Choosing moments to bound the energy of the anion of borazine in the Pariser–Parr–Pople model

The neutral parent is H₆B₃N₃, with the SMILES B1NBNBN1. Its six heavy atoms, numbered in that order, have one π orbital each, and the six bonds are 1–2–3–4–5–6 and 1–6. The Hamiltonian is H = −t Σ hᵢⱼ + Σ εᵢnᵢ + U Σ nᵢ↑nᵢ↓ + Σ Vᵢⱼ(nᵢ − zᵢ)(nⱼ − zⱼ), where hᵢⱼ = Σσ (c†ᵢσ cⱼσ + h.c.) hops along a bond. Here t = 2.4 eV and U = 11.13 eV. The site energy εᵢ is 9 eV on borons 1, 3 and 5, −10 eV on nitrogens 2, 4 and 6. The core charge zᵢ is 0 on atoms 1, 3 and 5, 2 on atoms 2, 4 and 6. The geometry is idealized as flat, with bonds of 1.4 Å and regular rings. The last sum has each pair of atoms once. At r Å apart, Vᵢⱼ is the Mataga–Nishimoto form U/(1 + Ur/14.4) rounded to 0.01 eV, which at the shortest distances gives 5.35 eV at 1.40 Å, 3.87 eV at 2.425 Å and 3.52 eV at 2.80 Å.

E₀ is the lowest energy of this finite lattice model with seven π electrons. Which of nine families of constraints raise a lower bound on it most cheaply?

Bounds are rounded outwards (lower ones down, upper ones up). Unless stated otherwise, gaps and percentages come from the printed numbers.

The Hückel levels are −11.144, −10.298 (twice), 9.298 (twice) and 10.144 eV, so seven free electrons leave an open shell, with one in the two orbitals at 9.298 eV, at a total of −54.18 eV. With the interaction, the best determinant found gives E₀ ≤ −27.8477 eV, and a Lanczos vector of spin 1/2 over 300 determinants gives E₀ ≤ −28.3639 eV. Their difference, 0.5162 eV, serves as the correlation energy.

A ground state chosen with total Sᶻ = ½ makes the matrix ⟨A†B⟩ positive semidefinite for A, B in any list of operators, and has ⟨A†(Σnᵢ − 7)⟩ = ⟨A†(Sᶻ − ½)⟩ = 0, so the least ⟨H⟩ under these conditions is a lower bound. The first list has 1, cᵢσ, nᵢ, nᵢ↑nᵢ↓, cᵢ↑cᵢ↓, the spins Sᵢ and their adjoints. Averaging over the six permutations of the atoms that preserve H leaves 52 unknown moments, and the bound is −31.6888 eV. No state has the optimal moments found. They make atom 1 empty, single and double with probabilities p₀ = 0.095, p₁ = 0.905 and p₂ = 0.000, for which Cauchy–Schwarz limits √(⟨h₁₂⟩² + ⟨h₁₆⟩²) to √(8p₁)(√p₀ + √p₂) = 0.83, yet they have √(1.114² + 1.114²) = 1.58.

At atom 1 the equations of motion are
  [c₁↑, H] = 9c₁↑ − 2.4c₂↑ − 2.4c₆↑ + 11.13n₁↓c₁↑ + φc₁↑,
  [n₁↓c₁↑, H] = 20.13n₁↓c₁↑ + φn₁↓c₁↑ − 2.4(n₁↓c₂↑ − S⁻₁c₂↓ + c†₂↓c₁↑c₁↓) − 2.4(n₁↓c₆↑ − S⁻₁c₆↓ + c†₆↓c₁↑c₁↓),
where φ = 5.35(n₂ − 2) + 5.35(n₆ − 2) + 3.87n₃ + 3.87n₅ + … is the potential of the other atoms.
They suggest some of these nine candidates, each taken together with adjoints, spin-rotated images and i ↔ j:
- Hubbard operators: nᵢ↓cᵢ↑ on the 6 atoms
- bond hops: c†ᵢσ cⱼσ′ on the 6 bonds
- spin-dressed electrons: Sᶻᵢcⱼ↑ + S⁻ᵢcⱼ↓ on the 6 bonds
- charge-dressed electrons: nᵢcⱼ↑ on the 6 bonds
- spin twists: Sᵢ×Sⱼ on the 6 bonds
- distant spin dressings: Sᶻᵢcₖ↑ + S⁻ᵢcₖ↓ on the 6 pairs i, k two bonds apart
- distant charge dressings: nᵢcₖ↑ on the 6 pairs i, k two bonds apart
- three-site density matrices: ρ ⪰ 0 on the 6 connected triples
- stationarity conditions: ⟨[H, A†B]⟩ = 0, true of any eigenstate, for A and B of the form cᵢ↑ or nᵢ↓cᵢ↑

Each round tries every candidate left. The table gives the share of the remaining gap that it closes, and in brackets the moments that it adds. Of those that close at least 2% and a third of the round's largest share, the best per added moment is kept. A row ends when its family is kept. We stop after six rounds. Figures for sets whose bounds aren't printed use unrounded values.

candidate | round 1 | round 2 | round 3 | round 4 | round 5 | round 6
Hubbard operators | 49% (20)
bond hops | 71% (69) | 51% (65) | 14% (57) | 11% (47) | 10% (39) | 10% (33)
spin-dressed electrons | 0% (50) | 15% (60) | 39% (86)
charge-dressed electrons | 17% (48) | 55% (58)
spin twists | 0% (14) | 0% (14) | 0% (14) | 0% (12) | 0% (12) | 0% (10)
distant spin dressings | 0% (48) | 9% (54) | 14% (90) | 19% (116) | 37% (112)
distant charge dressings | 5% (48) | 26% (52) | 29% (72) | 39% (96)
three-site density matrices | 69% (206) | 60% (192) | 37% (164) | 34% (132) | 32% (126) | 20% (122)
stationarity conditions | 0% (20) | 0% (20) | 0.1% (18) | 0.4% (18) | 8% (14) | 4% (14)

round | added | moments | largest block | seconds for the kept set | E₀ ≥ | gap/correlation energy
1 | Hubbard operators | 72 | 11 | 0.1 | −30.0442 | 326%
2 | charge-dressed electrons | 130 | 14 | 0.2 | −29.1249 | 147%
3 | spin-dressed electrons | 216 | 20 | 0.5 | −28.8272 | 90%
4 | distant charge dressings | 312 | 26 | 0.7 | −28.6485 | 55%
5 | distant spin dressings | 424 | 32 | 2.2 | −28.5423 | 35%
6 | bond hops | 457 | 32 | 2.5 | −28.5239 | 31%

The distant charge dressings work together with the Hubbard operators: they raise the bound by 0.150 eV in round 1, but by 0.435 eV in round 2. Once the charge-dressed electrons are in, the gain from bond hops falls from 0.855 eV to 0.103 eV. Leaving one family out of the final set multiplies its gap by 3.1 (Hubbard operators), 2.7 (charge-dressed electrons), 2.4 (spin-dressed electrons), 2.1 (distant charge dressings), 1.61 (distant spin dressings) and 1.12 (bond hops).

Here are some uncertified moments of the optima found, beside the symmetry-averaged trial state's. Spin correlations are left out where the energy needn't fix them yet.

moment | round 1 | round 2 | round 6 | trial state
⟨n₁⟩ | 0.796 | 0.767 | 0.747 | 0.731
⟨n₂⟩ | 1.538 | 1.566 | 1.587 | 1.602
⟨n₁↑n₁↓⟩ | 0.056 | 0.056 | 0.061 | 0.061
⟨n₂↑n₂↓⟩ | 0.549 | 0.578 | 0.604 | 0.621
⟨h₁₂⟩ | 1.003 | 0.988 | 0.968 | 0.964
⟨S₁·S₂⟩ | – | – | −0.133 | −0.126

With the multipliers checked in interval arithmetic, the families kept give −28.5239 ≤ E₀ ≤ −28.3639 eV.